Sum-rule bounds on the π polarizability of 3-chlorofuran

3-Chlorofuran, C₄H₃ClO, is the planar ring O–CH–C(Cl)–CH–CH, numbered 1 to 5 in that order, with Cl6 on C3. The ring atoms lie on a circle in the yz plane, with z pointing from its centre to O1 and numbers increasing from +z towards +y, and outside bonds are radial. It has O1–C2 = 1.34, C2–C3 = 1.38, C3–C4 = 1.43, C4–C5 = 1.37, C5–O1 = 1.34, C3–Cl6 = 1.73 and C–H = 1.09 Å. Ĥ is the Coulomb Hamiltonian of 8 π electrons (44 more are frozen) in 6 orbitals: π₁² π₂² π₃² π₄² of Hartree–Fock (RHF) in cc-pVDZ, and the 2 virtual π combinations closest to the STO-3G space. Its rounded integrals define a finite-basis problem, not the continuum one. Energies are in Eh, with totals counted from E(RHF) = −687.553 Eh. The Fock levels are π₁ −0.659 (60% on O1), π₂ −0.509 (70% on Cl6), π₃ −0.388 (38% on C4), π₄ −0.325 (37% on C2), π₅ 0.237 (34% on C2) and π₆ 0.331 (38% on C4). Percentages are uncertified weights of orbitals on atoms and, below, of vectors in excitations i → a of the RHF determinant (only the largest are listed).

ψ is the lowest of 105 ¹A′ states (in Cs). An excited state n, at ω above it, has strength s = |⟨n|Z|ψ⟩|², where Z sums the electrons' coordinates. Bound α_zz = 2Σs/ω, and likewise α_yy, in atomic units, from the sums m_k = Σsωᵏ, which are expectation values in ψ, and a sharp floor under ω. Bounds are rounded outwards. Widths are taken from the printed bounds; other table entries, intermediate steps and diagnostics use unrounded values.

Z takes ψ into 104 excited ¹A′ states, as 45% π₃ → π₅ and 43% π₄ → π₆. The lowest (38% π₃ → π₅) has ω ≥ Δ = 0.313. Both ψ and Δ come from an untimed diagonalization, and are then verified. The sums are m₀ = 3.90188, m₁ = 1.85176, m₂ = 0.897516 and m₃ = 0.449105. Putting every ω at Δ gives Unsöld's α_zz ≤ 2m₀/Δ = 7.8038/0.313 ≈ 25.0. The mean is a₁ = m₁/m₀ = 0.47458, so by convexity α_zz ≥ 7.8038/0.47458 ≈ 16.44. With the variance b₁² = m₂/m₀ − a₁² ≈ 0.00479, the worst case is a 2×2 matrix with elements a₁, b₁ and a* that has one level at Δ. That needs a* = 0.313 + 0.00479/(0.47458 − 0.313) ≈ 0.343, so α_zz ≤ 7.8038/(0.47458 − 0.00479/0.3427) ≈ 16.95. From m₃ the true element is a₂ ≈ 0.7634, and 7.8038/(0.47458 − 0.00479/0.7634) ≈ 16.66 is a lower bound again. In general the sums through m_2k fix k Lanczos steps, and α_zz = 2m₀/(a₁ − b₁²/(a₂ − b₂²/…)). As the derivatives of 1/ω alternate in sign, this is too low when cut off after a_k (Gauss), and too high when closed by the a* that puts a pole at Δ (Radau):
k | a_k | b_k | a* | α_zz ≥ | ≤ | width/middle
1 | 0.4746 | 0.06924 | 0.3427 | 16.44 | 16.95 | 3.1%
2 | 0.7634 | 0.2578 | 0.4710 | 16.664 | 16.715 | 0.31%
3 | 1.008 | 0.4272 | 0.6528 | 16.6851 | 16.6945 | 0.056%
4 | 1.199 | 0.4626 | 0.7051 | 16.6893 | 16.6912 | 0.011%

The 4 steps take 0.4 ms. At k = 2, Gauss puts the rounded strengths 3.710 at 0.459 and 0.192 at 0.779, and Radau 0.186 at 0.313, 3.646 at 0.474 and 0.069 at 0.922. The uncertified spectrum's main lines are 3.15 at 0.453 (42% π₃ → π₅), 0.136 at 0.524 (38% π₂ → π₅) and 0.297 at 0.560 (42% π₂ → π₅). Radau's pole at Δ gives 7.1% of its bound, but the real level only 1.4% of α_zz. The upper side has 47% of the unrounded slack. The oscillator strengths sum to 2m₁ = 3.70, against 8 active electrons.

Y takes ψ into 104 excited ¹A′ states, as 50% π₄ → π₅, 27% π₃ → π₆ and 5.9% π₃ → π₅. The lowest (38% π₃ → π₅) has ω ≥ Δ = 0.313. Here m₀ = 2.517, so α_yy ≤ 5.034/0.313 ≈ 16.1, and then:
k | a_k | b_k | a* | α_yy ≥ | ≤ | width/middle
1 | 0.4612 | 0.08906 | 0.3665 | 10.91 | 11.46 | 4.9%
2 | 0.7676 | 0.3615 | 0.6388 | 11.163 | 11.258 | 0.85%
3 | 1.138 | 0.4376 | 0.6966 | 11.208 | 11.227 | 0.17%

By each table's last row, the difference α_zz − α_yy lies in [5.4623, 5.4832], and its sign is settled at k = 1. At a frequency ν < 0.313, 2/ω becomes 1/(ω − ν) + 1/(ω + ν). At k = 4, the ν² coefficient of α_zz lies in [78.75, 78.98], and α_zz(ν) in:
ν | k = 1 | k = 2 | k = 4
0.094 | [17.11, 17.80] | [17.379, 17.463] | [17.4165, 17.4210]
0.19 | [19.5, 21.4] | [20.04, 20.36] | [20.140, 20.173]
0.28 | [25.2, 38.3] | [26.3, 29.8] | [26.74, 27.43]